An exciton in a dielectric quantum well

Both carriers lie in the midplane of a slab of width L = 0.25, with 7/3 times its surroundings' permittivity, so v = 1/r + 2Σ 0.4ⁿ/√(r² + 0.0625n²) over n ≥ 1. In excitonic units the relative motion in the continuum plane has H = −½∇² + V, with V = −v. Enclose E, the second level with angular momentum m = 0.

Bounds are rounded outwards (lower ones down, upper ones up), and coefficients so as to lower each tangent and raise the parabola. Gaps and percentages come from the printed numbers.

Near 0, v ≈ 1/r + 4.087, and far out v ≈ (7/3)/r − (35/216)/r³. Since V ≥ −(7/3)/r, the Coulomb level with one node, n = 3/2, gives E ≥ −(7/3)²/(2·1.5²) = −98/81. V is convex in 1/r, so it lies above its tangent at r = 1.1, −0.138 − 2.085/r. Hence E ≥ −0.138 − 2.085²/(2·1.5²) ≥ −1.105. V is concave in r², so it lies below the parabola −0.89 + 0.01942r² that touches at r = 3.9. Its frequency is ω = √0.03884, so E ≤ −0.89 + 3ω ≤ −0.298.

Some values, each from the unrounded v:
r | r·v | V | tangent | parabola
0.06 | 1.24 | −20.7 | −34.9 | −0.890
0.2 | 1.67 | −8.33 | −10.6 | −0.889
0.5 | 2.05 | −4.09 | −4.31 | −0.885
1 | 2.22 | −2.22 | −2.22 | −0.871
2 | 2.30 | −1.15 | −1.18 | −0.812
3 | 2.32 | −0.772 | −0.833 | −0.715
5 | 2.33 | −0.465 | −0.555 | −0.405
10 | 2.33 | −0.233 | −0.347 | 1.05

Temple's E ≥ ⟨H⟩ − variance/(ρ − ⟨H⟩) needs a floor ρ under all but two levels of m = 0. The tangent at r = 2.7, with n = 5/2, gives −0.0142 − 2.275²/(2·2.5²) ≥ −0.4283. That is used as ρ.

Lehmann's and Ritz's bounds from (1 + (α − 2)r)exp(−αr), with a geometric sequence of α chosen afresh in each row. The moments (uncertified) are Ritz's, and the variance is that of the mixture with the highest Temple bound. Gaps are relative to the binding at the best upper bound.
functions | first α | ratio | ⟨r⟩ | ⟨v⟩ | variance | lower | upper | gap/binding | seconds, given the α
2 | 1.4 | 1.5 | 2.02 | 1.58 | 0.0071 | −0.890 | −0.873 | 0.019 | 0.06
3 | 1.4 | 1.5 | 1.99 | 1.64 | 8.6e-4 | −0.8765 | −0.8745 | 0.0023 | 0.03
4 | 0.9 | 1.5 | 2.02 | 1.62 | 5.7e-4 | −0.8763 | −0.8750 | 0.0015 | 0.03
6 | 1 | 1.5 | 2.02 | 1.62 | 3.6e-5 | −0.875070 | −0.874997 | 8.3e-5 | 0.04
9 | 0.6 | 1.5 | 2.02 | 1.61 | 2.4e-7 | −0.87502063 | −0.87502008 | 6.3e-7 | 0.05

So −0.87502063 ≤ E ≤ −0.87502008. Half of the variance comes from r < 0.50 with two functions, and from r < 1.7 with 9. Relative to the binding energy, the earlier lower bounds fall short of the best upper one by 38% (Coulomb) and 26% (tangent).

Some low levels:
m, level | tangent | parabola | lower | upper
0, 1 | −5.23 | −2.124 | −4.55578 | −4.55577
1, 1 | −1.105 | −0.654 | −1.04391 | −1.04389
0, 2 | −1.105 | −0.298 | −0.87503 | −0.87502
2, 1 | −0.4283 | −0.298 | −0.42308 | −0.42307
1, 2 | −0.4283 | −0.1695 | −0.40085 | −0.40082
0, 3 | −0.4283 | −0.1081 | −0.35788 | −0.35784
So 2p lies at least 0.168 below 2s, with which 1/r makes it degenerate. The first two s levels' upper bounds give binding energies in the ratio 5.2, against 9 for 1/r.